# Completing a square for each off-diagonal term: 3 electrons in 3 orbitals of Ti(OH)(CH₃)⁺ with its Ti–C bond stretched to 2.40 Å

Ti(OH)(CH₃)⁺, bent to 120°, with its Ti–C bond stretched from 2.07 to 2.40 Å. We keep 3 electrons in 3 localized ROHF/def2-SVP orbitals of the doublet, and freeze the other 36. Filled in the mean field: 1 = σ(Ti–C). Half filled: 2 = dx²−y²(Ti). Empty: 3 = σ*(Ti–C). Only the repulsion integrals that round to at least 20 millihartree in size are kept, and the mean field of the others is included in h.

H = Σ h_pq E_pq + ½ Σ (pq|rs) (E_pq E_rs − δ_qr E_ps), where E_pq = a†_p↑ a_q↑ + a†_p↓ a_q↓. It is defined by these rounded integrals, in units of 10 millihartree, with h_pq = h_qp and (pq|rs) = (qp|rs) = (rs|pq). Any others are zero.
h11 = −141, h22 = −142, h33 = −108, h12 = 4, h13 = −3, h23 = −1
(11|11) = 48, (11|22) = 33, (11|33) = 36, (22|22) = 70, (22|33) = 41, (33|33) = 37
(13|13) = 10
(11|13) = −7, (22|12) = −4, (22|13) = 10

Proved bounds are rounded outwards, the gaps between them come from the printed numbers, and a number after “at most” is rounded up. Means, estimates and other approximate numbers below are rounded one at a time, so a list of them can miss its exact total in the last digit, and one that shows as zero may just be small. The bounds and gains that are used to compare choices come from unrounded coefficients, so a proof with rounded ones can differ from them. Choices that are combined are tuned again together, so their gains do not simply add.

The aim is to bound the lowest energy E with two up and one down electron from below, by using the Cauchy–Schwarz inequality to trade every term that moves electrons for terms that only count them.

## A trial state

H is small enough to diagonalize numerically, so we use the ground state and its energy to choose a short trial state, allowing up to nine configurations and 30 determinants in all. For an upper bound, mix these configurations, where |2↑0⟩ means a†_1↑ a†_1↓ a†_2↑ acting on the vacuum, and so on:
φ1 = |2↑0⟩
φ2 = |0↑2⟩
φ3 = |↑↑↓⟩ − |↓↑↑⟩
φ4 = |20↑⟩
The determinant |2↑0⟩ has the energy −2·141 − 142 + 48 + 2·33 = −310. By the Slater–Condon rules, the lower triangle of ⟨φi|H + 310|φj⟩ is
φ1: 0
φ2: 10, 71
φ3: 0, −14, 78
φ4: −1, 0, 4, 30
Take ψ = 50 φ1 − 7 φ2 − φ3 + 2 φ4. Then ⟨ψ|H + 310|ψ⟩ = −3735 and ⟨ψ|ψ⟩ = 2555, so E ≤ −310 − 3735/2555 ≤ −311.46.

## The terms to pay for

Write a1 = a_1↑ and b1 = a_1↓, x1 = a1†a1 and y1 = b1†b1 for their occupations, x1′ = 1 − x1, and so on. Let D be the part of H that is diagonal in these occupations. Measured from −310, D has the values
|2↑0⟩ 0, |↑↓↑⟩ 19, |↑20⟩ 21, |↓↑↑⟩ 29, |↑↑↓⟩ 29, |20↑⟩ 30, |↑02⟩ 52, |02↑⟩ 70, |0↑2⟩ 71

The amplitude of a single hop can depend on the other occupations. Wherever the hop can act, we can rewrite it by using x + x′ = 1 and the fixed numbers of electrons: the x′ add up to 1 and the y add up to 1. We choose the form whose pieces will be cheapest, which usually means factors that are rarely 1 in ψ:
a2†a1: 4 − 4 y2 becomes 4 y1 + 4 y3
b2†b1: 4 − 4 x2 becomes 4 x2′
a3†a1: −3 − 7 y1 + 10 x2 + 10 y2 becomes 17 y2 + 7 y3
a3†a2: −1 becomes −y1 − y2 − y3
b3†b1: −3 − 7 x1 + 10 x2 + 10 y2 becomes 7 x1′ − 10 x2′
b3†b2: −1 becomes −x1′ − x2′ − x3′

The rest of H is then Σ t (X + X†), with these terms.

| term | X | t | 2t ⟨X⟩ in ψ |
| --- | --- | --- | --- |
| 1 | a1†b3†b1a3 | 10 | 0.01 |
| 2 | a3†b3†b1a1 | 10 | −2.74 |
| 3 | y1a2†a1 | 4 | −0.01 |
| 4 | y3a2†a1 | 4 | 0.00 |
| 5 | x2′b2†b1 | 4 | 0.00 |
| 6 | y2a3†a1 | 17 | 0.00 |
| 7 | y3a3†a1 | 7 | −0.04 |
| 8 | y1a3†a2 | −1 | −0.08 |
| 9 | y2a3†a2 | −1 | 0.00 |
| 10 | y3a3†a2 | −1 | 0.00 |
| 11 | x1′b3†b1 | 7 | −0.04 |
| 12 | x2′b3†b1 | −10 | 0.00 |
| 13 | x1′b3†b2 | −1 | 0.00 |
| 14 | x2′b3†b2 | −1 | 0.00 |
| 15 | x3′b3†b2 | −1 | 0.00 |

## Choosing how to factor each term

If X = ±A†B, and α and β are positive with αβ ≥ t², then
α A†A + β B†B + t (X + X†) = (αA ± tB)†(αA ± tB)/α + (β − t²/α) B†B ≥ 0.
So the term can be traded for −α A†A − β B†B, which is diagonal. In a state where these two have the means p and q, the best ratio is α/β = q/p, and the trade costs 2|t| √(pq). We want the factoring with the smallest pq, among those with at most two fermion operators in each factor. To estimate p and q, use ψ, adding 0.001 to the probability of every determinant, without normalizing again, so that none is free.

Term 1, a1†b3†b1a3:
(b3a1)†(b1a3): ⟨x1y3⟩ ≈ 0.002 and ⟨x3y1⟩ ≈ 0.004, which costs about 0.06
−(b1†a1)†(b3†a3): ⟨x1y1′⟩ ≈ 0.004 and ⟨x3y3′⟩ ≈ 0.006, which costs about 0.10
(a3†a1)†(b3†b1): ⟨x1x3′⟩ ≈ 0.982 and ⟨y1y3′⟩ ≈ 0.983, which costs about 19.65
(b1†b3)†(a1†a3): ⟨y1′y3⟩ ≈ 0.0226 and ⟨x1′x3⟩ ≈ 0.0226, which costs about 0.45
−(a3†b3)†(a1†b1): ⟨x3′y3⟩ ≈ 0.0014 and ⟨x1′y1⟩ ≈ 0.0014, which costs about 0.03
(a3†b1†)†(a1†b3†): ⟨x3′y1′⟩ ≈ 0.0024 and ⟨x1′y3′⟩ ≈ 0.0024, which costs about 0.05
Take −(a3†b3)†(a1†b1).

Term 2, a3†b3†b1a1:
(b3a3)†(b1a1): ⟨x3y3⟩ ≈ 0.02118 and ⟨x1y1⟩ ≈ 0.98204, which costs about 2.88
−(b1†a3)†(b3†a1): ⟨x3y1′⟩ ≈ 0.0232 and ⟨x1y3′⟩ ≈ 0.9840, which costs about 3.02
(a1†a3)†(b3†b1): ⟨x1′x3⟩ ≈ 0.0226 and ⟨y1y3′⟩ ≈ 0.9834, which costs about 2.98
(b1†b3)†(a3†a1): ⟨y1′y3⟩ ≈ 0.0226 and ⟨x1x3′⟩ ≈ 0.9819, which costs about 2.98
−(a1†b3)†(a3†b1): ⟨x1′y3⟩ ≈ 0.0202 and ⟨x3′y1⟩ ≈ 0.9795, which costs about 2.81
(a1†b1†)†(a3†b3†): ⟨x1′y1′⟩ ≈ 0.0212 and ⟨x3′y3′⟩ ≈ 0.9805, which costs about 2.88
Take −(a1†b3)†(a3†b1).

Term 6, y2a3†a1:
(b2a3)†(b2a1): ⟨x3y2⟩ ≈ 0.002 and ⟨x1y2⟩ ≈ 0.002, which costs about 0.07
−(a1†b2)†(a3†b2): ⟨x1′y2⟩ ≈ 0.001 and ⟨x3′y2⟩ ≈ 0.001, which costs about 0.03
(y2)†(a3†a1): ⟨y2⟩ ≈ 0.003 and ⟨x1x3′⟩ ≈ 0.982, which costs about 1.85
(a1†a3)†(y2): ⟨x1′x3⟩ ≈ 0.023 and ⟨y2⟩ ≈ 0.003, which costs about 0.28
Take −(a1†b2)†(a3†b2).

Term 8, y1a3†a2:
(b1a3)†(b1a2): ⟨x3y1⟩ ≈ 0.00396 and ⟨x2y1⟩ ≈ 0.98086, which costs about 0.12
−(a2†b1)†(a3†b1): ⟨x2′y1⟩ ≈ 0.0026 and ⟨x3′y1⟩ ≈ 0.9795, which costs about 0.10
(y1)†(a3†a2): ⟨y1⟩ ≈ 0.9834 and ⟨x2x3′⟩ ≈ 0.9819, which costs about 1.97
(a2†a3)†(y1): ⟨x2′x3⟩ ≈ 0.0046 and ⟨y1⟩ ≈ 0.9834, which costs about 0.13
Take −(a2†b1)†(a3†b1).

## Balancing the squares

Factor the other terms by the same rule. The bound will be the lowest value of what is left of D, so no determinant may be lowered too far. Each proof is tuned with a small margin for rounding and a slight preference for small α and β, which can lower its bound a little. With the ratios that suit ψ, |↓↑↑⟩ would be left at about −13.1. Shifting the ratios numerically, to make the lowest value as high as possible, gives these.

| term | t | X | α A†A | β B†B | slack in ψ |
| --- | --- | --- | --- | --- | --- |
| 1 | 10 | −(a3†b3)†(a1†b1) | 10.7 x3′y3 | 9.35 x1′y1 | 0.02 |
| 2 | 10 | −(a1†b3)†(a3†b1) | 66.4 x1′y3 | 1.51 x3′y1 | 0.01 |
| 3 | 4 | −(a1†b1)†(a2†b1) | 3.23 x1′y1 | 4.96 x2′y1 | 0.00 |
| 4 | 4 | −(a1†b3)†(a2†b3) | 0.58 x1′y3 | 28 x2′y3 | 0.01 |
| 5 | 4 | (a2†b2)†(a2†b1) | 17.5 x2′y2 | 0.92 x2′y1 | 0.00 |
| 6 | 17 | −(a1†b2)†(a3†b2) | 17.7 x1′y2 | 16.33 x3′y2 | 0.00 |
| 7 | 7 | −(a1†b3)†(a3†b3) | 2.57 x1′y3 | 19.1 x3′y3 | 0.02 |
| 8 | −1 | −(a2†b1)†(a3†b1) | 21 x2′y1 | 0.05 x3′y1 | 0.00 |
| 9 | −1 | −(a2†b2)†(a3†b2) | 0.99 x2′y2 | 1.02 x3′y2 | 0.00 |
| 10 | −1 | −(a2†b3)†(a3†b3) | 2.5 x2′y3 | 0.4 x3′y3 | 0.00 |
| 11 | 7 | (a1†b3)†(a1†b1) | 2.74 x1′y3 | 17.9 x1′y1 | 0.02 |
| 12 | −10 | (a2†b3)†(a2†b1) | 22.1 x2′y3 | 4.53 x2′y1 | 0.01 |
| 13 | −1 | (a1†b3)†(a1†b2) | 0.08 x1′y3 | 14 x1′y2 | 0.00 |
| 14 | −1 | (a2†b3)†(a2†b2) | 0.53 x2′y3 | 1.9 x2′y2 | 0.00 |
| 15 | −1 | (a3†b3)†(a3†b2) | 0.2 x3′y3 | 5.1 x3′y2 | 0.00 |

What is left of D is
|2↑0⟩ −1.56, |↑↓↑⟩ −1.39, |↑20⟩ −1.45, |↓↑↑⟩ −1.48, |↑↑↓⟩ −1.4, |20↑⟩ −1.41, |↑02⟩ −1.13, |02↑⟩ 38.3, |0↑2⟩ −1.37
Its lowest value gives E ≥ −310 − 1.56 = −311.56. That is at most 0.10 below the upper bound. The slacks in the table account for 0.09, and determinants that are left above the lowest for 0.00. Rounding accounts for the remaining 0.01.

## Looking for better squares

No ratios can do much better with these squares, because they can't rule out a mixture of determinants with about these probabilities, in which the terms lower the energy by as much as the squares allow:
|2↑0⟩ 0.969, |↑↓↑⟩ 0.00011, |↑20⟩ 0.000029, |↓↑↑⟩ 0.0033, |↑↑↓⟩ 0.0029, |20↑⟩ 0.0022, |↑02⟩ 0.00044, |02↑⟩ 0.000011, |0↑2⟩ 0.022
These are rounded, and any under 0.000001 are left out, so they may not add up to exactly 1.

A new square can help only if it rules that mixture out.
- Another factoring can help only if its pq is smaller for the mixture.
- Putting 1 = a†a + aa† between A† and B, for any spin orbital, gives factors with one more fermion operator, which lower fewer determinants.
- A square of two products lets its term lower the energy, whatever its sign in ψ. If the term doesn't really lower the energy, add a third product that cancels the other two on ψ. Its cross terms change other terms' coefficients.

For each term, we scan all the other factorings, and all the ways to insert 1 just once in its present factoring, to find which cost least for the mixture. We also scan the terms' factors for a third product that cancels well. The candidates are the most promising few of each kind, judged by their costs and by the terms' signs in ψ.

With the best unrounded ratios, the squares so far give about −311.55. Here are the candidates that the scan picks, with costs from the unrounded probabilities, and each with the rise from that when all the ratios are balanced again (computed, not proved).
1. Square a3†b3 − a1†b1 − 0.29 a1†b3 for term 1. That term's full cost for the mixture is 0.06, and it contributes 0.01 in ψ. Rise: 0.06.
2. Factor some of term 9 as (b2a3)†(b2a2). Its cost for the mixture goes from 0.00 to 0.00. Rise: 0.00.
3. Square a2†b3 + a3†b3 − 0.14 a1†b3 for term 10. That term's full cost for the mixture is 0.00, and it contributes 0.00 in ψ. Rise: 0.01.
4. Factor some of term 11 as −(a1†b1†)†(a1†b3†). Its cost for the mixture goes from 0.12 to 0.12. Rise: 0.00.
We add them in turn, largest rise first, and keep up to four that each gain more than 0.03 plus 6% of the gap to the upper bound, both alone and on top of those already kept. If together they close less than 15% of that gap, we keep none.
Take candidate 1, for a bound of about −311.49.

We scan again, and try three candidates, but none raises the bound by as much as 0.01 (computed, not proved).

## The improved proof

With |A|² = A†A, subtract
10|a3†b3 − a1†b1 − 0.29 a1†b3|², which takes 10 x3′y3 + 10 x1′y1 + 0.841 x1′y3 from D
That leaves t = 0 for term 1, t = 4.1 for term 7 and t = 4.1 for term 11.

| term | t | X | α A†A | β B†B | slack in ψ |
| --- | --- | --- | --- | --- | --- |
| 2 | 10 | −(a1†b3)†(a3†b1) | 68.8 x1′y3 | 1.46 x3′y1 | 0.01 |
| 3 | 4 | −(a1†b1)†(a2†b1) | 4.68 x1′y1 | 3.42 x2′y1 | 0.00 |
| 4 | 4 | −(a1†b3)†(a2†b3) | 0.56 x1′y3 | 29 x2′y3 | 0.01 |
| 5 | 4 | (a2†b2)†(a2†b1) | 17.4 x2′y2 | 0.92 x2′y1 | 0.00 |
| 6 | 17 | −(a1†b2)†(a3†b2) | 17 x1′y2 | 17 x3′y2 | 0.00 |
| 7 | 4.1 | −(a1†b3)†(a3†b3) | 0.87 x1′y3 | 19.4 x3′y3 | 0.00 |
| 8 | −1 | −(a2†b1)†(a3†b1) | 22 x2′y1 | 0.05 x3′y1 | 0.01 |
| 9 | −1 | −(a2†b2)†(a3†b2) | x2′y2 | x3′y2 | 0.00 |
| 10 | −1 | −(a2†b3)†(a3†b3) | 1.5 x2′y3 | 0.67 x3′y3 | 0.00 |
| 11 | 4.1 | (a1†b3)†(a1†b1) | 1.08 x1′y3 | 15.7 x1′y1 | 0.00 |
| 12 | −10 | (a2†b3)†(a2†b1) | 22.2 x2′y3 | 4.51 x2′y1 | 0.01 |
| 13 | −1 | (a1†b3)†(a1†b2) | 0.08 x1′y3 | 14 x1′y2 | 0.00 |
| 14 | −1 | (a2†b3)†(a2†b2) | 0.53 x2′y3 | 1.9 x2′y2 | 0.00 |
| 15 | −1 | (a3†b3)†(a3†b2) | 0.34 x3′y3 | 3 x3′y2 | 0.00 |

What is left of D is
|2↑0⟩ −1.51, |↑↓↑⟩ −1.3, |↑20⟩ 0, |↓↑↑⟩ −1.38, |↑↑↓⟩ −1.41, |20↑⟩ −0.85, |↑02⟩ −1.23, |02↑⟩ 39, |0↑2⟩ −1.231
Its lowest value gives E ≥ −310 − 1.51 = −311.51. That is at most 0.05 below the upper bound. The slacks in the table account for 0.04, the squares of three products for 0.00, and determinants that are left above the lowest for 0.01.

## Result

So −311.51 ≤ E ≤ −311.46 is proved for this Hamiltonian. The window is 0.05 wide (about 0.50 millihartree), against the 1.46 by which the upper bound lies below the lowest determinant. Diagonalizing in floating point gives E ≈ −311.47, which isn't part of the proof.

# The same method for 3 electrons in 3 orbitals of Ti(OH)(CH₃)⁺ with its Ti–C bond stretched to 3.30 Å

Ti(OH)(CH₃)⁺, bent to 120°, with its Ti–C bond stretched from 2.07 to 3.30 Å. We keep 3 electrons in 3 localized ROHF/def2-SVP orbitals of the doublet, and freeze the other 36. Filled in the mean field: 1 = σ(Ti–C). Half filled: 2 = d(Ti). Empty: 3 = σ*(Ti–C). Only the repulsion integrals that round to at least 20 millihartree in size are kept, and the mean field of the others is included in h.

H = Σ h_pq E_pq + ½ Σ (pq|rs) (E_pq E_rs − δ_qr E_ps), where E_pq = a†_p↑ a_q↑ + a†_p↓ a_q↓. It is defined by these rounded integrals, in units of 10 millihartree, with h_pq = h_qp and (pq|rs) = (qp|rs) = (rs|pq). Any others are zero.
h11 = −109, h22 = −135, h33 = −91, h12 = 2, h13 = −5, h23 = −1
(11|11) = 33, (11|22) = 29, (11|33) = 31, (22|22) = 71, (22|33) = 28, (33|33) = 34
(13|13) = 11
(11|13) = −5, (22|12) = −2, (22|13) = 10, (33|13) = −8

The aim is to bound the lowest energy E with two up and one down electron from below, by using the Cauchy–Schwarz inequality to trade every term that moves electrons for terms that only count them.

## A trial state

H is small enough to diagonalize numerically, so we use the ground state and its energy to choose a short trial state, allowing up to nine configurations and 30 determinants in all. For an upper bound, mix these configurations, where |2↑0⟩ means a†_1↑ a†_1↓ a†_2↑ acting on the vacuum, and so on:
φ1 = |2↑0⟩
φ2 = |0↑2⟩
φ3 = |↑↑↓⟩ − |↓↑↑⟩
The determinant |2↑0⟩ has the energy −2·109 − 135 + 33 + 2·29 = −262. By the Slater–Condon rules, the lower triangle of ⟨φi|H + 262|φj⟩ is
φ1: 0
φ2: 11, 35
φ3: 0, 6, 52
Take ψ = 50 φ1 − 15 φ2 + 2 φ3. Then ⟨ψ|H + 262|ψ⟩ = −8777 and ⟨ψ|ψ⟩ = 2733, so E ≤ −262 − 8777/2733 ≤ −265.21.

## The terms to pay for

Measured from −262, D has the values
|2↑0⟩ 0, |↑↓↑⟩ 4, |↑20⟩ 12, |↓↑↑⟩ 15, |↑↑↓⟩ 15, |02↑⟩ 28, |0↑2⟩ 35, |20↑⟩ 37, |↑02⟩ 56

The amplitude of a single hop can depend on the other occupations. Wherever the hop can act, we can rewrite it by using x + x′ = 1 and the fixed numbers of electrons: the x′ add up to 1 and the y add up to 1. We choose the form whose pieces will be cheapest, which usually means factors that are rarely 1 in ψ:
a2†a1: 2 − 2 y2 becomes 2 y1 + 2 y3
b2†b1: 2 − 2 x2 becomes 2 x2′
a3†a1: −5 − 5 y1 + 10 x2 + 10 y2 − 8 y3 becomes 15 y2 − 3 y3
a3†a2: −1 becomes −y1 − y2 − y3
b3†b1: −5 − 5 x1 + 10 x2 + 10 y2 − 8 x3 becomes −3 x1′ − 18 x2′
b3†b2: −1 becomes −x1′ − x2′ − x3′

The rest of H is then Σ t (X + X†), with these terms.

| term | X | t | 2t ⟨X⟩ in ψ |
| --- | --- | --- | --- |
| 1 | a1†b3†b1a3 | 11 | 0.03 |
| 2 | a3†b3†b1a1 | 11 | −6.04 |
| 3 | y1a2†a1 | 2 | 0.00 |
| 4 | y3a2†a1 | 2 | 0.00 |
| 5 | x2′b2†b1 | 2 | 0.00 |
| 6 | y2a3†a1 | 15 | 0.00 |
| 7 | y3a3†a1 | −3 | −0.07 |
| 8 | y1a3†a2 | −1 | 0.00 |
| 9 | y2a3†a2 | −1 | 0.00 |
| 10 | y3a3†a2 | −1 | 0.00 |
| 11 | x1′b3†b1 | −3 | −0.07 |
| 12 | x2′b3†b1 | −18 | 0.00 |
| 13 | x1′b3†b2 | −1 | 0.00 |
| 14 | x2′b3†b2 | −1 | 0.00 |
| 15 | x3′b3†b2 | −1 | 0.00 |

## Choosing how to factor each term

Term 1, a1†b3†b1a3:
(b3a1)†(b1a3): ⟨x1y3⟩ ≈ 0.0035 and ⟨x3y1⟩ ≈ 0.0035, which costs about 0.08
−(b1†a1)†(b3†a3): ⟨x1y1′⟩ ≈ 0.0055 and ⟨x3y3′⟩ ≈ 0.0055, which costs about 0.12
(a3†a1)†(b3†b1): ⟨x1x3′⟩ ≈ 0.919 and ⟨y1y3′⟩ ≈ 0.919, which costs about 20.22
(b1†b3)†(a1†a3): ⟨y1′y3⟩ ≈ 0.087 and ⟨x1′x3⟩ ≈ 0.087, which costs about 1.91
−(a3†b3)†(a1†b1): ⟨x3′y3⟩ ≈ 0.00246 and ⟨x1′y1⟩ ≈ 0.00246, which costs about 0.05
(a3†b1†)†(a1†b3†): ⟨x3′y1′⟩ ≈ 0.0035 and ⟨x1′y3′⟩ ≈ 0.0035, which costs about 0.08
Take −(a3†b3)†(a1†b1).

Term 2, a3†b3†b1a1:
(b3a3)†(b1a1): ⟨x3y3⟩ ≈ 0.0843 and ⟨x1y1⟩ ≈ 0.9167, which costs about 6.12
−(b1†a3)†(b3†a1): ⟨x3y1′⟩ ≈ 0.08633 and ⟨x1y3′⟩ ≈ 0.91875, which costs about 6.20
(a1†a3)†(b3†b1): ⟨x1′x3⟩ ≈ 0.0868 and ⟨y1y3′⟩ ≈ 0.9192, which costs about 6.21
(b1†b3)†(a3†a1): ⟨y1′y3⟩ ≈ 0.0868 and ⟨x1x3′⟩ ≈ 0.9192, which costs about 6.21
−(a1†b3)†(a3†b1): ⟨x1′y3⟩ ≈ 0.0833 and ⟨x3′y1⟩ ≈ 0.9157, which costs about 6.08
(a1†b1†)†(a3†b3†): ⟨x1′y1′⟩ ≈ 0.0843 and ⟨x3′y3′⟩ ≈ 0.9167, which costs about 6.12
Take −(a1†b3)†(a3†b1).

Term 7, y3a3†a1:
(b3a3)†(b3a1): ⟨x3y3⟩ ≈ 0.084 and ⟨x1y3⟩ ≈ 0.003, which costs about 0.10
−(a1†b3)†(a3†b3): ⟨x1′y3⟩ ≈ 0.0833 and ⟨x3′y3⟩ ≈ 0.0025, which costs about 0.09
(y3)†(a3†a1): ⟨y3⟩ ≈ 0.0868 and ⟨x1x3′⟩ ≈ 0.9192, which costs about 1.69
(a1†a3)†(y3): ⟨x1′x3⟩ ≈ 0.087 and ⟨y3⟩ ≈ 0.087, which costs about 0.52
Take −(a1†b3)†(a3†b3).

Term 12, x2′b3†b1:
(a2†b3)†(a2†b1): ⟨x2′y3⟩ ≈ 0.001 and ⟨x2′y1⟩ ≈ 0.001, which costs about 0.04
−(a2†b1†)†(a2†b3†): ⟨x2′y1′⟩ ≈ 0.002 and ⟨x2′y3′⟩ ≈ 0.002, which costs about 0.07
(x2′)†(b3†b1): ⟨x2′⟩ ≈ 0.003 and ⟨y1y3′⟩ ≈ 0.919, which costs about 1.89
(b1†b3)†(x2′): ⟨y1′y3⟩ ≈ 0.087 and ⟨x2′⟩ ≈ 0.003, which costs about 0.58
Take (a2†b3)†(a2†b1).

## Balancing the squares

Factor the other terms by the same rule. With the ratios that suit ψ, |20↑⟩ would be left at about −16.4. Shifting the ratios numerically, to make the lowest value as high as possible, gives these.

| term | t | X | α A†A | β B†B | slack in ψ |
| --- | --- | --- | --- | --- | --- |
| 1 | 11 | −(a3†b3)†(a1†b1) | 11 x3′y3 | 11 x1′y1 | 0.06 |
| 2 | 11 | −(a1†b3)†(a3†b1) | 35.4 x1′y3 | 3.42 x3′y1 | 0.01 |
| 3 | 2 | −(a1†b1)†(a2†b1) | 0.66 x1′y1 | 6.1 x2′y1 | 0.00 |
| 4 | 2 | −(a1†b3)†(a2†b3) | 0.18 x1′y3 | 23 x2′y3 | 0.01 |
| 5 | 2 | (a2†b2)†(a2†b1) | 4.34 x2′y2 | 0.93 x2′y1 | 0.00 |
| 6 | 15 | −(a1†b2)†(a3†b2) | 20.1 x1′y2 | 11.2 x3′y2 | 0.00 |
| 7 | −3 | −(a1†b3)†(a3†b3) | 1.32 x1′y3 | 6.87 x3′y3 | 0.05 |
| 8 | −1 | −(a2†b1)†(a3†b1) | 22 x2′y1 | 0.05 x3′y1 | 0.05 |
| 9 | −1 | −(a2†b2)†(a3†b2) | 1.8 x2′y2 | 0.56 x3′y2 | 0.00 |
| 10 | −1 | −(a2†b3)†(a3†b3) | 5 x2′y3 | 0.2 x3′y3 | 0.00 |
| 11 | −3 | (a1†b3)†(a1†b1) | 1.32 x1′y3 | 6.82 x1′y1 | 0.05 |
| 12 | −18 | (a2†b3)†(a2†b1) | 30 x2′y3 | 10.8 x2′y1 | 0.00 |
| 13 | −1 | (a1†b3)†(a1†b2) | 0.1 x1′y3 | 11 x1′y2 | 0.01 |
| 14 | −1 | (a2†b3)†(a2†b2) | 0.84 x2′y3 | 1.2 x2′y2 | 0.00 |
| 15 | −1 | (a3†b3)†(a3†b2) | 0.28 x3′y3 | 3.6 x3′y2 | 0.00 |

What is left of D is
|2↑0⟩ −3.47, |↑↓↑⟩ −3.34, |↑20⟩ −3.36, |↓↑↑⟩ −3.48, |↑↑↓⟩ −3.35, |02↑⟩ −3.1, |0↑2⟩ −3.32, |20↑⟩ −2.83, |↑02⟩ −2.84
Its lowest value gives E ≥ −262 − 3.48 = −265.48. That is at most 0.27 below the upper bound. The slacks in the table account for 0.24, and determinants that are left above the lowest for 0.02. Rounding accounts for the remaining 0.01.

## Looking for better squares

No ratios can do much better with these squares, because they can't rule out a mixture of determinants with about these probabilities, in which the terms lower the energy by as much as the squares allow:
|2↑0⟩ 0.879, |↑↓↑⟩ 0.00036, |↑20⟩ 0.0012, |↓↑↑⟩ 0.016, |↑↑↓⟩ 0.016, |02↑⟩ 0.00065, |0↑2⟩ 0.084, |20↑⟩ 0.0017, |↑02⟩ 0.00061
These are rounded, and any under 0.000001 are left out, so they may not add up to exactly 1.

With the best unrounded ratios, the squares so far give about −265.45. Here are the candidates that the scan picks, with costs from the unrounded probabilities, and each with the rise from that when all the ratios are balanced again (computed, not proved).
1. Square a3†b3 − a1†b1 + 0.27 a1†b3 for term 1. That term's full cost for the mixture is 0.35, and it contributes 0.03 in ψ. Rise: 0.17.
2. Factor some of term 5 as −(a2†b1†)†(a2†b2†). Its cost for the mixture goes from 0.00 to 0.01. Rise: 0.00.
3. Factor some of term 9 as (b2a3)†(b2a2). Its cost for the mixture goes from 0.00 to 0.00. Rise: 0.00.
4. Square a2†b3 + a3†b3 + 0.13 a1†b3 for term 10. That term's full cost for the mixture is 0.01, and it contributes 0.00 in ψ. Rise: 0.00.
Take candidate 1, for a bound of about −265.28.

We scan again, and try three candidates, but none raises the bound by as much as 0.01 (computed, not proved).

## The improved proof

With |A|² = A†A, subtract
10.1|a3†b3 − a1†b1 + 0.27 a1†b3|², which takes 10.1 x3′y3 + 10.1 x1′y1 + 0.73629 x1′y3 from D
That leaves t = 0.9 for term 1, t = −0.273 for term 7 and t = −0.273 for term 11.

| term | t | X | α A†A | β B†B | slack in ψ |
| --- | --- | --- | --- | --- | --- |
| 1 | 0.9 | −(a3†b3)†(a1†b1) | x3′y3 | 0.81 x1′y1 | 0.01 |
| 2 | 11 | −(a1†b3)†(a3†b1) | 37.1 x1′y3 | 3.27 x3′y1 | 0.01 |
| 3 | 2 | −(a1†b1)†(a2†b1) | 3.5 x1′y1 | 1.15 x2′y1 | 0.01 |
| 4 | 2 | −(a1†b3)†(a2†b3) | 0.15 x1′y3 | 27 x2′y3 | 0.01 |
| 5 | 2 | (a2†b2)†(a2†b1) | 4.55 x2′y2 | 0.88 x2′y1 | 0.00 |
| 6 | 15 | −(a1†b2)†(a3†b2) | 16.4 x1′y2 | 13.72 x3′y2 | 0.00 |
| 7 | −0.273 | −(a1†b3)†(a3†b3) | 0.02 x1′y3 | 4.5 x3′y3 | 0.00 |
| 8 | −1 | −(a2†b1)†(a3†b1) | 27 x2′y1 | 0.04 x3′y1 | 0.04 |
| 9 | −1 | −(a2†b2)†(a3†b2) | 1.3 x2′y2 | 0.77 x3′y2 | 0.00 |
| 10 | −1 | −(a2†b3)†(a3†b3) | 0.82 x2′y3 | 1.23 x3′y3 | 0.00 |
| 11 | −0.273 | (a1†b3)†(a1†b1) | 0.02 x1′y3 | 3.8 x1′y1 | 0.00 |
| 12 | −18 | (a2†b3)†(a2†b1) | 30.2 x2′y3 | 10.73 x2′y1 | 0.00 |
| 13 | −1 | (a1†b3)†(a1†b2) | 0.08 x1′y3 | 14 x1′y2 | 0.01 |
| 14 | −1 | (a2†b3)†(a2†b2) | 0.77 x2′y3 | 1.3 x2′y2 | 0.00 |
| 15 | −1 | (a3†b3)†(a3†b2) | 1.24 x3′y3 | 0.81 x3′y2 | 0.00 |

What is left of D is
|2↑0⟩ −3.31, |↑↓↑⟩ −3.15, |↑20⟩ −3.3, |↓↑↑⟩ −3.21, |↑↑↓⟩ −3.07, |02↑⟩ −2.4, |0↑2⟩ −3.10629, |20↑⟩ −2.76, |↑02⟩ −2.79
Its lowest value gives E ≥ −262 − 3.31 = −265.31. That is at most 0.10 below the upper bound. The slacks in the table account for 0.09, the squares of three products for 0.00, and determinants that are left above the lowest for 0.02. Rounding accounts for the remaining −0.01.

## Result

So −265.31 ≤ E ≤ −265.21 is proved for this Hamiltonian. The window is 0.10 wide (about 1.0 millihartree), against the 3.21 by which the upper bound lies below the lowest determinant. Diagonalizing in floating point gives E ≈ −265.24, which isn't part of the proof.

# The same method for 3 electrons in 3 orbitals of Ti(OH)(CH₃)⁺ with its Ti–C bond stretched to 4.75 Å

Ti(OH)(CH₃)⁺, bent to 120°, with its Ti–C bond stretched from 2.07 to 4.75 Å. We keep 3 electrons in 3 localized ROHF/def2-SVP orbitals of the doublet, and freeze the other 36. Filled in the mean field: 1 = σ(Ti–C). Half filled: 2 = d(Ti). Empty: 3 = σ*(Ti–C).

H = Σ h_pq E_pq + ½ Σ (pq|rs) (E_pq E_rs − δ_qr E_ps), where E_pq = a†_p↑ a_q↑ + a†_p↓ a_q↓. It is defined by these rounded integrals, in units of 10 millihartree, with h_pq = h_qp and (pq|rs) = (qp|rs) = (rs|pq). Any others are zero.
h11 = −93, h22 = −130, h33 = −74, h13 = −10
(11|11) = 24, (11|22) = 30, (11|33) = 24, (22|22) = 72, (22|33) = 19, (33|33) = 40
(12|12) = 1, (13|13) = 11
(22|13) = 11, (33|13) = −13
(12|23) = 1

The aim is to bound the lowest energy E with two up and one down electron from below, by using the Cauchy–Schwarz inequality to trade every term that moves electrons for terms that only count them.

## A trial state

H is small enough to diagonalize numerically, so we use the ground state and its energy to choose a short trial state, allowing up to nine configurations and 30 determinants in all. For an upper bound, mix these configurations, where |2↑0⟩ means a†_1↑ a†_1↓ a†_2↑ acting on the vacuum, and so on:
φ1 = |2↑0⟩
φ2 = |0↑2⟩
φ3 = |↑↑↓⟩ − |↑↓↑⟩
The determinant |2↑0⟩ has the energy −2·93 − 130 + 24 + 2·30 − 1 = −233. By the Slater–Condon rules, the lower triangle of ⟨φi|H + 233|φj⟩ is
φ1: 0
φ2: 11, 33
φ3: −2, 14, 6
Take ψ = 20 φ1 − 9 φ2 + 9 φ3. Then ⟨ψ|H + 233|ψ⟩ = −3789 and ⟨ψ|ψ⟩ = 643, so E ≤ −233 − 3789/643 ≤ −238.89.

## The terms to pay for

Measured from −233, D has the values
|↑↓↑⟩ −2, |2↑0⟩ 0, |↑↑↓⟩ 8, |↓↑↑⟩ 9, |02↑⟩ 9, |↑20⟩ 11, |0↑2⟩ 33, |20↑⟩ 34, |↑02⟩ 69

The amplitude of a single hop can depend on the other occupations. Wherever the hop can act, we can rewrite it by using x + x′ = 1 and the fixed numbers of electrons: the x′ add up to 1 and the y add up to 1. We choose the form whose pieces will be cheapest, which usually means factors that are rarely 1 in ψ:
a3†a1: −10 + 10 x2 + 11 y2 − 13 y3 becomes 11 y2 − 13 y3
b3†b1: −10 + 11 x2 + 10 y2 − 13 x3 becomes −12 x1′ − 23 x2′ + x3′

The rest of H is then Σ t (X + X†), with these terms.

| term | X | t | 2t ⟨X⟩ in ψ |
| --- | --- | --- | --- |
| 1 | a1†b2†b1a2 | 1 | 0.00 |
| 2 | a1†b3†b2a2 | 1 | 0.00 |
| 3 | a3†b1†b2a2 | 1 | 0.00 |
| 4 | a1†b3†b1a3 | 11 | 0.00 |
| 5 | a2†b2†b1a1 | 1 | 0.00 |
| 6 | a2†b3†b2a1 | 1 | −0.25 |
| 7 | a3†b2†b1a2 | 1 | −0.56 |
| 8 | a3†b3†b1a1 | 11 | −6.16 |
| 9 | y2a3†a1 | 11 | 0.00 |
| 10 | y3a3†a1 | −13 | −3.28 |
| 11 | x1′b3†b1 | −12 | 0.00 |
| 12 | x2′b3†b1 | −23 | 0.00 |
| 13 | x3′b3†b1 | 1 | −0.56 |

## Choosing how to factor each term

Term 7, a3†b2†b1a2:
(b2a3)†(b1a2): ⟨x3y2⟩ ≈ 0.128 and ⟨x2y1⟩ ≈ 0.624, which costs about 0.57
−(b1†a3)†(b2†a2): ⟨x3y1′⟩ ≈ 0.256 and ⟨x2y2′⟩ ≈ 0.878, which costs about 0.95
(a2†a3)†(b2†b1): ⟨x2′x3⟩ ≈ 0.129 and ⟨y1y2′⟩ ≈ 0.625, which costs about 0.57
(b1†b2)†(a3†a2): ⟨y1′y2⟩ ≈ 0.129 and ⟨x2x3′⟩ ≈ 0.751, which costs about 0.62
−(a2†b2)†(a3†b1): ⟨x2′y2⟩ ≈ 0.127 and ⟨x3′y1⟩ ≈ 0.623, which costs about 0.56
(a2†b1†)†(a3†b2†): ⟨x2′y1′⟩ ≈ 0.128 and ⟨x3′y2′⟩ ≈ 0.750, which costs about 0.62
Take −(a2†b2)†(a3†b1).

Term 8, a3†b3†b1a1:
(b3a3)†(b1a1): ⟨x3y3⟩ ≈ 0.128 and ⟨x1y1⟩ ≈ 0.624, which costs about 6.22
−(b1†a3)†(b3†a1): ⟨x3y1′⟩ ≈ 0.256 and ⟨x1y3′⟩ ≈ 0.752, which costs about 9.65
(a1†a3)†(b3†b1): ⟨x1′x3⟩ ≈ 0.129 and ⟨y1y3′⟩ ≈ 0.625, which costs about 6.25
(b1†b3)†(a3†a1): ⟨y1′y3⟩ ≈ 0.255 and ⟨x1x3′⟩ ≈ 0.751, which costs about 9.63
−(a1†b3)†(a3†b1): ⟨x1′y3⟩ ≈ 0.127 and ⟨x3′y1⟩ ≈ 0.623, which costs about 6.19
(a1†b1†)†(a3†b3†): ⟨x1′y1′⟩ ≈ 0.128 and ⟨x3′y3′⟩ ≈ 0.624, which costs about 6.22
Take −(a1†b3)†(a3†b1).

Term 10, y3a3†a1:
(b3a3)†(b3a1): ⟨x3y3⟩ ≈ 0.128 and ⟨x1y3⟩ ≈ 0.128, which costs about 3.33
−(a1†b3)†(a3†b3): ⟨x1′y3⟩ ≈ 0.127 and ⟨x3′y3⟩ ≈ 0.127, which costs about 3.30
(y3)†(a3†a1): ⟨y3⟩ ≈ 0.255 and ⟨x1x3′⟩ ≈ 0.751, which costs about 11.38
(a1†a3)†(y3): ⟨x1′x3⟩ ≈ 0.1290 and ⟨y3⟩ ≈ 0.2549, which costs about 4.71
Take −(a1†b3)†(a3†b3).

Term 11, x1′b3†b1:
(a1†b3)†(a1†b1): ⟨x1′y3⟩ ≈ 0.127 and ⟨x1′y1⟩ ≈ 0.001, which costs about 0.27
−(a1†b1†)†(a1†b3†): ⟨x1′y1′⟩ ≈ 0.128 and ⟨x1′y3′⟩ ≈ 0.002, which costs about 0.38
(x1′)†(b3†b1): ⟨x1′⟩ ≈ 0.129 and ⟨y1y3′⟩ ≈ 0.625, which costs about 6.81
(b1†b3)†(x1′): ⟨y1′y3⟩ ≈ 0.255 and ⟨x1′⟩ ≈ 0.129, which costs about 4.35
Take (a1†b3)†(a1†b1).

## Balancing the squares

Factor the other terms by the same rule. With the ratios that suit ψ, |↓↑↑⟩ would be left at about −261.4. Shifting the ratios numerically, to make the lowest value as high as possible, gives these.

| term | t | X | α A†A | β B†B | slack in ψ |
| --- | --- | --- | --- | --- | --- |
| 1 | 1 | −(a2†b2)†(a1†b1) | 4 x2′y2 | 0.25 x1′y1 | 0.50 |
| 2 | 1 | −(a2†b3)†(a1†b2) | x2′y3 | x1′y2 | 0.00 |
| 3 | 1 | −(a2†b1)†(a3†b2) | x2′y1 | x3′y2 | 0.00 |
| 4 | 11 | −(a3†b3)†(a1†b1) | 10.26 x3′y3 | 11.8 x1′y1 | 1.29 |
| 5 | 1 | −(a1†b2)†(a2†b1) | x1′y2 | x2′y1 | 0.00 |
| 6 | 1 | −(a1†b3)†(a2†b2) | 0.33 x1′y3 | 3.1 x2′y2 | 0.18 |
| 7 | 1 | −(a2†b2)†(a3†b1) | 3.2 x2′y2 | 0.32 x3′y1 | 0.04 |
| 8 | 11 | −(a1†b3)†(a3†b1) | 11.3 x1′y3 | 10.71 x3′y1 | 1.93 |
| 9 | 11 | −(a1†b2)†(a3†b2) | 11 x1′y2 | 11 x3′y2 | 0.00 |
| 10 | −13 | −(a1†b3)†(a3†b3) | 18 x1′y3 | 9.39 x3′y3 | 0.18 |
| 11 | −12 | (a1†b3)†(a1†b1) | 15.5 x1′y3 | 9.3 x1′y1 | 1.95 |
| 12 | −23 | (a2†b3)†(a2†b1) | 23 x2′y3 | 23 x2′y1 | 0.00 |
| 13 | 1 | (a3†b3)†(a3†b1) | 0.77 x3′y3 | 1.3 x3′y1 | 0.35 |

What is left of D is
|↑↓↑⟩ −12.3, |2↑0⟩ −12.33, |↑↑↓⟩ −12.42, |↓↑↑⟩ −12.35, |02↑⟩ −4, |↑20⟩ −1, |0↑2⟩ −12.13, |20↑⟩ 9, |↑02⟩ 45
Its lowest value gives E ≥ −233 − 12.42 = −245.42. That is at most 6.53 below the upper bound. The slacks in the table account for 6.42, and determinants that are left above the lowest for 0.11.

## Looking for better squares

No ratios can do much better with these squares, because they can't rule out a mixture of determinants with about these probabilities, in which the terms lower the energy by as much as the squares allow:
|↑↓↑⟩ 0.018, |2↑0⟩ 0.184, |↑↑↓⟩ 0.335, |↓↑↑⟩ 0.290, |0↑2⟩ 0.173
These are rounded, and any under 0.000001 are left out, so they may not add up to exactly 1.

With the best unrounded ratios, the squares so far give about −245.32. Here are the candidates that the scan picks, with costs from the unrounded probabilities, and each with the rise from that when all the ratios are balanced again (computed, not proved).
1. Factor some of term 2 as (a2†b2†)†(a1†b3†). Its cost for the mixture goes from 0.00 to 0.00. Rise: 0.00.
2. Factor some of term 3 as (b1a3)†(b2a2). Its cost for the mixture goes from 0.00 to 0.00. Rise: 0.00.
3. Square a3†b3 − a1†b1 + a1†b3 for term 4. That term's full cost for the mixture is 6.86, and it contributes 0.00 in ψ. Rise: 6.24.
4. Square a1†b3 − a3†b1 + 1.2 a2†b2 for term 8. That term's full cost for the mixture is 3.92, and it contributes −6.16 in ψ. Rise: 0.00.
5. Square a1†b3 − a1†b1 − a2†b2 for term 11. That term's full cost for the mixture is 5.38, and it contributes 0.00 in ψ. Rise: 0.00.
Take candidate 3, for a bound of about −239.08.

We scan again, and try five candidates, but none raises the bound by as much as 0.01 (computed, not proved).

## The improved proof

With |A|² = A†A, subtract
11|a3†b3 − a1†b1 + a1†b3|², which takes 11 x3′y3 + 11 x1′y1 + 11 x1′y3 from D
That leaves t = 0 for term 4, t = −2 for term 10 and t = −1 for term 11.

| term | t | X | α A†A | β B†B | slack in ψ |
| --- | --- | --- | --- | --- | --- |
| 1 | 1 | −(a2†b2)†(a1†b1) | 0.53 x2′y2 | 1.9 x1′y1 | 0.07 |
| 2 | 1 | −(a2†b3)†(a1†b2) | x2′y3 | x1′y2 | 0.00 |
| 3 | 1 | −(a2†b1)†(a3†b2) | x2′y1 | x3′y2 | 0.00 |
| 5 | 1 | −(a1†b2)†(a2†b1) | x1′y2 | x2′y1 | 0.00 |
| 6 | 1 | −(a1†b3)†(a2†b2) | 0.9 x1′y3 | 1.12 x2′y2 | 0.00 |
| 7 | 1 | −(a2†b2)†(a3†b1) | 2.4 x2′y2 | 0.42 x3′y1 | 0.00 |
| 8 | 11 | −(a1†b3)†(a3†b1) | 23.9 x1′y3 | 5.07 x3′y1 | 0.01 |
| 9 | 11 | −(a1†b2)†(a3†b2) | 11 x1′y2 | 11 x3′y2 | 0.00 |
| 10 | −2 | −(a1†b3)†(a3†b3) | 2.72 x1′y3 | 1.48 x3′y3 | 0.03 |
| 11 | −1 | (a1†b3)†(a1†b1) | 0.48 x1′y3 | 2.1 x1′y1 | 0.06 |
| 12 | −23 | (a2†b3)†(a2†b1) | 23 x2′y3 | 23 x2′y1 | 0.00 |
| 13 | 1 | (a3†b3)†(a3†b1) | 1.5 x3′y3 | 0.67 x3′y1 | 0.05 |

What is left of D is
|↑↓↑⟩ −6.05, |2↑0⟩ −6.16, |↑↑↓⟩ −5.98, |↓↑↑⟩ −6, |02↑⟩ −4, |↑20⟩ −1, |0↑2⟩ −6, |20↑⟩ 9, |↑02⟩ 45
Its lowest value gives E ≥ −233 − 6.16 = −239.16. That is at most 0.27 below the upper bound. The slacks in the table account for 0.22, the squares of three products for 0.00, and determinants that are left above the lowest for 0.06. Rounding accounts for the remaining −0.01.

## Result

So −239.16 ≤ E ≤ −238.89 is proved for this Hamiltonian. The window is 0.27 wide (about 2.7 millihartree), against the 3.89 by which the upper bound lies below the lowest determinant. Diagonalizing in floating point gives E ≈ −238.94, which isn't part of the proof.